Consistent marginals for the cluster chain in a field

Each site n ∈ ℤ has a spin ½, with Pauli matrices Xₙ, Yₙ, Zₙ, and

H = Σₙ [−XₙZₙ₊₁Xₙ₊₂ − 2 Zₙ].

Bound the ground-state energy per site, e, by requiring a cluster's density matrix to look translation invariant.

Gaps and percentages come from the printed, rounded numbers.

On sites 1…5, sharing each term equally among its copies gives

K = −(1/3) (X₁Z₂X₃ + X₂Z₃X₄ + X₃Z₄X₅) − (2/5) (Z₁ + Z₂ + Z₃ + Z₄ + Z₅),

whose translates add up to H. The sectors of K begin at −2.2047 for even parity of the number of steps down from all spins up and −1.793 for odd. So e ≥ −2.2047 (bounds are verified and rounded outwards). Averaged over translations, the true state has the same reduced density matrix (marginal) on sites 1…4 and on 2…5, and minimizing ⟨K⟩ under that condition raises the bound to −2.15471. To see what matters, each row below requires one more operator to have the same mean on all its copies in the cluster. Each was picked for its gain and simplicity, from up to 13 tried at that step.

operator | copies' means in the previous optimal density matrix | e ≥ | part of the full gain so far
Zₙ | 0.91, 0.92, 0.84, 0.92, 0.91 | −2.1815 | 46%
XₙZₙ₊₁Xₙ₊₂ | 0.35, 0.43, 0.35 | −2.15471 | 100%

The multipliers of these conditions add terms that cancel between translates. Rounded, they give the certificate

K′ = −0.5 X₁Z₂X₃ − 0.5 X₃Z₄X₅ − 0.25 Z₁ − 1.5 Z₃ − 0.25 Z₅.

The sectors of K′ begin at −2.1552 for even parity and −2.1552 for odd. The lowest is a root of 2λ³ + 3λ² − 7λ − 9. So e ≥ −2.1552. The last row's −2.15471 uses the multipliers before rounding, in a separate certificate.

On sites 1…7, equal shares give −2.1757, and equal marginals on 1…6 and on 2…7 give −2.1358.

operator | copies' means in the previous optimal density matrix | e ≥ | part of the full gain so far
Zₙ | 0.935, 0.937, 0.878, 0.886, 0.878, 0.937, 0.935 | −2.1493 | 66%
XₙZₙ₊₁Xₙ₊₂ | 0.35, 0.32, 0.23, 0.32, 0.35 | −2.1358 | 100%

Rounded, the multipliers of these conditions give

K″ = −0.25 X₁Z₂X₃ − 0.5 X₃Z₄X₅ − 0.25 X₅Z₆X₇ − 0.05 Z₁ − 0.95 Z₃ − 0.95 Z₅ − 0.05 Z₇.

The sectors of K″ begin at −2.13581 for even parity and −2.13581 for odd. So e ≥ −2.1359. The last row's −2.1358 uses the multipliers before rounding, in a separate certificate.

Matrix-product states of bond dimension χ give e ≤ −2.063 (χ = 2) and −2.1270 (χ = 4 to 32). The best product state found has −2.0000, so the correlation energy is about 0.1270. The table's three lower bounds impose no condition, equal means for the terms of H, and equal marginals. The gap from the third to −2.1270 is given relative to the correlation energy.

cluster | states | no condition | terms of H | marginals | gap | time
1, 2, 3 | 8 | −7/3 | −2.237 | −2.237 | 87% | 0.01 s
1…4 | 16 | −2.237 | −2.237 | −2.237 | 87% | 0.01 s
1…5 | 32 | −2.2047 | −2.15471 | −2.15471 | 22% | 0.02 s
1…6 | 64 | −2.187 | −2.15471 | −2.15471 | 22% | 0.04 s
1…7 | 128 | −2.1757 | −2.1358 | −2.1358 | 6.9% | 0.3 s

Hence −2.1358 ≤ e ≤ −2.1270. The lower bound comes from the marginals on sites 1…7, by a separate certificate that is not printed. On sites 1…7, operators outside H add nothing to the digits of −2.1358.

uncertified mean | optimum on 5 spins | on 7 | trial state
XₙZₙ₊₁Xₙ₊₂ | 0.333 | 0.291 | 0.259
Zₙ | 0.911 | 0.922 | 0.934

The optimum has entropy 0.26 bits on sites 1…5 but 0.53 on 1…4, a drop that no translation-invariant state can have. On 1…7 the drop is 0.24 bits.

With coefficient g on O = Zₙ, equal marginals within sites 1…6 and freshly optimized trial states with χ ≤ 16 give:

g | e ≥ | e ≤ | product state | gap | ⟨O⟩ at the optimum | in the trial state
−0.5 | −1.078 | −1.063 | −0.781 | 5.3% | 0.333 | 0.259
−1 | −1.334 | −1.273 | −1.125 | 41% | 0.667 | 0.636
−2 | −2.15471 | −2.1270 | −2.0000 | 22% | 0.911 | 0.934
−3 | −3.098 | −3.083 | −3.000 | 18% | 0.963 | 0.972
−4 | −4.0704 | −4.0627 | −4.0000 | 12% | 0.980 | 0.984